Three lower bounds compared for a quartic single well

(a) A particle on the line has H = −d²/dx² + V with V = x⁴/2 − x³/4 − x (ħ²/2m = 1). E₀ is its lowest energy. Bound E₀ by a solvable potential, by a factorization and by Temple's inequality.
(b) As in (a), with V = x⁴/2 − x³/2 − x.

Bounds are rounded outwards (lower ones down, upper ones up), and energy variances are rounded up. Gaps, percentages and ratios of misses come from the rounded numbers as printed.

(a) The harmonic potential V₀ = x² − 6x/5 has levels eₙ = (2n + 1) − 9/25. Since
  V − V₀ + 81/125 = x⁴/2 − x³/4 − x² + x/5 + 81/125 = (1/2)(x² − x/4 − 11/10)² + (11/160)(x − 6/11)² + 31/1375 ≥ 0
min–max gives E₀ ≥ 16/25 − 81/125 = −1/125.

For real W(x), integrating ‖ψ′ + Wψ‖² by parts gives H = A†A + U, with A = d/dx + W and U = V + W′ − W². As A†A ≥ 0, E₀ ≥ inf U, and a number lies under U if the difference can be written with no negative term. With W = kx² + bx + a, U = (1/2 − k²)x⁴ − (2bk + 1/4)x³ − (2ak + b²)x² + (−2ab + 2k − 1)x + b − a², and inf U is largest near a = −0.495, b = 0.606 and k = 0.329. For W = 3x²/8 + 5x/8 − 1/2,
  W′ = 3x/4 + 5/8 and W² = 9x⁴/64 + 15x³/32 + x²/64 − 5x/8 + 1/4
  U = 23x⁴/64 − 23x³/32 − x²/64 + 3x/8 + 3/8
  U − 1/4 = 23x⁴/64 − 23x³/32 − x²/64 + 3x/8 + 1/8 = (23/64)(x² − x − 11/20)² + (13/640)(x − 1/2)² + 287/25600 ≥ 0
so E₀ ≥ 1/4 = 0.25.

Let E₁ be the next level. The harmonic potential V₀ = 49x²/36 − 49x/36 has levels eₙ = (7/6)(2n + 1) − 49/144. Since
  V − V₀ + 1 = x⁴/2 − x³/4 − 49x²/36 + 13x/36 + 1 = (1/2)(x² − x/4 − 7/5)² + (11/1440)(x + 8/11)² + 79/4950 ≥ 0
min–max gives E₁ ≥ 455/144 − 1 = 311/144 > 17/8. If E₁ ≥ ρ, then (H − E₀)(H − ρ) ≥ 0, so a state of mean energy η < ρ and variance σ² gives Temple's bounds η − σ²/(ρ − η) ≤ E₀ ≤ η.

For ψ = φ = e^(−3(x − 1/2)²/4), (H − 1)ψ = (x⁴/2 − x³/4 − 9x²/4 + 5x/4 − 1/16)φ. Averaging over the normalized φ², x is Gaussian with mean 1/2 and variance 1/3, so ⟨x⟩ = 1/2, ⟨x²⟩ = 7/12, ⟨x³⟩ = 5/8, ⟨x⁴⟩ = 43/48, ⟨x⁵⟩ = 41/32, ⟨x⁶⟩ = 1229/576, ⟨x⁷⟩ = 4181/1152 and ⟨x⁸⟩ = 46955/6912. Then
  (ψ, (H − 1)ψ) = ⟨x⁴/2 − x³/4 − 9x²/4 + 5x/4 − 1/16⟩ = 43/96 − 5/32 − 21/16 + 5/8 − 1/16 = −11/24
  ‖(H − 1)ψ‖² = ⟨x⁸/4 − x⁷/4 − 35x⁶/16 + 19x⁵/8 + 35x⁴/8 − 179x³/32 + 59x²/32 − 5x/32 + 1/256⟩ = 46955/27648 − 4181/4608 − 43015/9216 + 779/256 + 1505/384 − 895/256 + 413/384 − 5/64 + 1/256 = 4085/6912
so η = 1 − 11/24 = 13/24 and σ² = 4085/6912 − (11/24)² = 2633/6912. Thus E₀ ≥ 13/24 − (2633/6912)/(17/8 − 13/24) = 3295/10944 > 0.301.

So 0.301 ≤ E₀ ≤ 0.542, a gap of 19% of the zero-point energy (1.24). Numerically (uncertified) E₀ ≈ 0.4829. On the same scale the lower bounds −0.008, 0.250 and 0.301 miss it by 40%, 19% and 15%, and the upper by 4.8%. Here Temple's inequality comes 0.2329/0.1819 ≈ 1.3 times closer than the factorization.

(b) The harmonic potential V₀ = 16x²/25 − 32x/25 has levels eₙ = (4/5)(2n + 1) − 16/25. Since
  V − V₀ + 5/12 = x⁴/2 − x³/2 − 16x²/25 + 7x/25 + 5/12 = (1/2)(x² − x/2 − 5/6)² + (41/600)(x − 1)² + 1/900 ≥ 0
min–max gives E₀ ≥ 4/25 − 5/12 = −77/300.

With W = kx² + bx + a, U = (1/2 − k²)x⁴ − (2bk + 1/2)x³ − (2ak + b²)x² + (−2ab + 2k − 1)x + b − a², and inf U is largest near a = −0.576, b = 0.419 and k = 0.373. For W = 2x²/5 + 3x/10 − 1/2,
  W′ = 4x/5 + 3/10 and W² = 4x⁴/25 + 6x³/25 − 31x²/100 − 3x/10 + 1/4
  U = 17x⁴/50 − 37x³/50 + 31x²/100 + x/10 + 1/20
  U − 1/40 = (17/50)(x² − 37x/34 − 1/6)² + (7/800)(x − 4/3)² + 487x²/40800 ≥ 0
so E₀ ≥ 1/40 > 0.02.

The harmonic potential V₀ = x² − 3x/2 has levels eₙ = (2n + 1) − 9/16. Since
  V − V₀ + 3/4 = x⁴/2 − x³/2 − x² + x/2 + 3/4 = (1/2)(x² − x/2 − 7/6)² + (1/24)(x − 1)² + 1/36 ≥ 0
min–max gives E₁ ≥ 39/16 − 3/4 = 27/16 > 5/3.

For ψ = φ = e^(−2(x − 1/2)²/3), Hψ = (x⁴/2 − x³/2 − 16x²/9 + 7x/9 + 8/9)φ. Averaging over the normalized φ², x is Gaussian with mean 1/2 and variance 3/8, so ⟨x⟩ = 1/2, ⟨x²⟩ = 5/8, ⟨x³⟩ = 11/16, ⟨x⁴⟩ = 67/64, ⟨x⁵⟩ = 199/128, ⟨x⁶⟩ = 1403/512, ⟨x⁷⟩ = 4985/1024 and ⟨x⁸⟩ = 39433/4096. Then
  (ψ, Hψ) = ⟨x⁴/2 − x³/2 − 16x²/9 + 7x/9 + 8/9⟩ = 67/128 − 11/32 − 10/9 + 7/18 + 8/9 = 133/384
  ‖Hψ‖² = ⟨x⁸/4 − x⁷/2 − 55x⁶/36 + 23x⁵/9 + 265x⁴/81 − 296x³/81 − 23x²/9 + 112x/81 + 64/81⟩ = 39433/16384 − 4985/2048 − 77165/18432 + 4577/1152 + 17755/5184 − 407/162 − 115/72 + 56/81 + 64/81 = 9113/16384
so η = 133/384 and σ² = 9113/16384 − (133/384)² < 0.437. Thus E₀ ≥ 133/384 − 0.437/(5/3 − 133/384) > 0.01.

So 0.02 ≤ E₀ ≤ 0.35, a gap of 26% of the zero-point energy (1.28). Numerically (uncertified) E₀ ≈ 0.243. On the same scale the lower bounds −0.26, 0.02 and 0.01 miss it by 39%, 17% and 18%, and the upper by 8.4%.